When does the well r e^(−r) + 4r e^(−4r) first bind in the s wave? Pointwise and averaged bounds

Take H = −∇² − g v(r) (ħ = 1, mass ½) in the continuum in three dimensions, with v(r) = r e^(−r) + 4r e^(−4r). Bound states with ℓ = 0 appear at g = g₁, g₂, …. Write the radial function at zero energy as f/r, and bound g₁ by iterating from f₀ = 1. Compare the start 1 − e^(−2r), and the case of v multiplied by e^(−r).

Bounds are rounded outwards (lower ones down, upper ones up), and Temple's parameter ρ is rounded down. Errors and gaps come from the printed numbers.

Let h = Gf be the bounded solution of −h″ = v f with h(0) = 0. G has a positive kernel and eigenvalues 1/gⱼ, so g₁ lies between the extremes of f/Gf for any positive f (Collatz–Wielandt). Put fₙ₊₁ = Gfₙ.

v f₀ = r e^(−r) + 4r e^(−4r)
f₁ = 17/8 − (2 + r)e^(−r) − (1/8 + r/4)e^(−4r)
f₀/f₁ has its minimum 1/(17/8) = 8/17 ≈ 0.47059 at r = ∞, and diverges at r = 0.
v f₁ = 17r e^(−r)/8 − (2r + r²)e^(−2r) + 17r e^(−4r)/2 − (65r/8 + 17r²/4)e^(−5r) − (r/2 + r²)e^(−8r)
f₂ = 4437001/1280000 − (17/4 + 17r/8)e^(−r) + (7/8 + r + r²/4)e^(−2r) − (17/64 + 17r/32)e^(−4r) + (427/2500 + 461r/1000 + 17r²/100)e^(−5r) + (7/2048 + r/64 + r²/64)e^(−8r)
f₁/f₂ has its minimum (17/8)/(4437001/1280000) = 2720000/4437001 ≈ 0.61303 at r = ∞, and has its maximum, from the slopes, (5/4)/(48049/32000) = 40000/48049 ≈ 0.83248 at r = 0. Then f₃ and f₄ are found in the same way, but not written out.

G is symmetric, so aᵢ₊ⱼ = ∫₀^∞ v fᵢ fⱼ dr depends only on i + j, and each aₖ/aₖ₊₁ is a Rayleigh quotient above g₁.
a₀ = 1 + 1/4 = 5/4 = 1.25
a₁ = 17/8 − 1/2 − 1/4 + 17/32 − 13/40 − 17/250 − 1/128 − 1/256 = 48049/32000 ≈ 1.501531, a₀/a₁ = 40000/48049 ≈ 0.8324835
a₂ ≈ 2.2321353, a₁/a₂ ≈ 0.6726883
a₃ ≈ 3.3962126, a₂/a₃ ≈ 0.6572425
a₄ ≈ 5.1850168, a₃/a₄ ≈ 0.6550051

Temple's inequality needs a number ρ ≤ g₂. Here Tr G = ∫ r v dr = 17/8 = 2.125, so g₁ ≤ a₁/a₂ ≤ 0.6727 gives g₂ ≥ 1/(17/8 − 1/0.6727) ≥ 1.56. With ρ = 1.56, g₁ ≥ (ρaₖ₊₁ − aₖ)/(ρaₖ₊₂ − aₖ₊₁) if the numerator is positive, and k = 0 gives about 1.09239/1.98060. The row for fₙ gives the extremes of fₙ₋₁/fₙ, and then Temple's lower and Rayleigh's upper bound from the unrounded moments up to a₂ₙ, each pair with its relative gap.

iterate | least ratio | greatest | gap/g₁ | Temple | Rayleigh | gap/g₁
f₁ | 0.470 | none | open | 0.551 | 0.673 | 19%
f₂ | 0.613 | 0.833 | 34% | 0.6533 | 0.65501 | 0.26%
f₃ | 0.6464 | 0.673 | 4.1% | 0.654543 | 0.654587 | 0.0067%
f₄ | 0.6531 | 0.6573 | 0.64% | 0.65457401 | 0.65457524 | 0.00019%

A validated node count gives 0.654574891 < g₁ < 0.654574892, and g₂ ≈ 3.868. Measured from the middle of that interval, the last step divided the least ratio's error by 5.5 and Rayleigh's by 35. Knowing g₂ ≥ 3.86 would raise Temple's bound at f₂ to 0.654547, and cut its error from 0.19% to 0.0043%.

Starting instead from f₀ = 1 − e^(−2r):
v f₀ = r e^(−r) − r e^(−3r) + 4r e^(−4r) − 4r e^(−6r)
f₁ = 145/72 − (2 + r)e^(−r) + (2/27 + r/9)e^(−3r) − (1/8 + r/4)e^(−4r) + (1/27 + r/9)e^(−6r)
f₀/f₁ has its minimum 1/(145/72) = 72/145 ≈ 0.49655 at r = ∞, and has its maximum, from the slopes, 2/(37/36) = 72/37 ≈ 1.9459 at r = 0. Then f₂ is found in the same way, but not written out.
a₀ = 1 − 2/9 + 1/4 + 1/25 − 2/9 + 1/16 = 3269/3600 ≈ 0.9080556
a₁ ≈ 1.2792045, a₀/a₁ ≈ 0.7098596
a₂ ≈ 1.9297255, a₁/a₂ ≈ 0.6628945
So a₁/a₂ gives g₁ ≤ 0.6629, an error of 1.3% instead of 2.8%, and f₁/f₂ lies between 0.621 and 0.744, a gap of 19% instead of 34%.

For v multiplied by e^(−r), from f₀ = 1:
v f₀ = r e^(−2r) + 4r e^(−5r)
f₁ = 157/500 − (1/4 + r/4)e^(−2r) − (8/125 + 4r/25)e^(−5r)
f₀/f₁ has its minimum 1/(157/500) = 500/157 ≈ 3.1847 at r = ∞, and diverges at r = 0.
v f₁ = 157r e^(−2r)/500 − (r/4 + r²/4)e^(−4r) + 157r e^(−5r)/125 − (133r/125 + 29r²/25)e^(−7r) − (32r/125 + 16r²/25)e^(−10r)
f₂ = 57566569/768320000 − (157/2000 + 157r/2000)e^(−2r) + (7/512 + r/32 + r²/64)e^(−4r) − (314/15625 + 157r/3125)e^(−5r) + (2732/300125 + 1511r/42875 + 29r²/1225)e^(−7r) + (14/15625 + 16r/3125 + 4r²/625)e^(−10r)
f₁/f₂ has its minimum (157/500)/(57566569/768320000) ≈ 4.1908 at r = ∞, and has its maximum, from the slopes, (41/100)/(2002691/27440000) = 11250400/2002691 ≈ 5.6176 at r = 0.
a₀ = 1/4 + 4/25 = 41/100 = 0.41
a₁ = 157/2000 − 1/64 − 1/128 + 157/3125 − 19/875 − 58/8575 − 8/3125 − 4/3125 = 2002691/27440000 ≈ 0.07298437, a₀/a₁ = 11250400/2002691 ≈ 5.617641
a₂ ≈ 0.015748024, a₁/a₂ ≈ 4.634509
a₃ ≈ 0.0034778319, a₂/a₃ ≈ 4.528115
a₄ ≈ 0.00077094203, a₃/a₄ ≈ 4.511146
Tr G = 157/500 = 0.314 and g₁ ≤ a₁/a₂ ≤ 4.635 allow ρ = 10.1. Temple's quotient at f₂ is about 0.0193781/0.00430868, so the moments give 4.497 ≤ g₁ ≤ 4.5112, while f₁/f₂ lies between 4.19 and 5.62. These gaps are 0.31% and 32% of the node count's g₁ ≈ 4.508.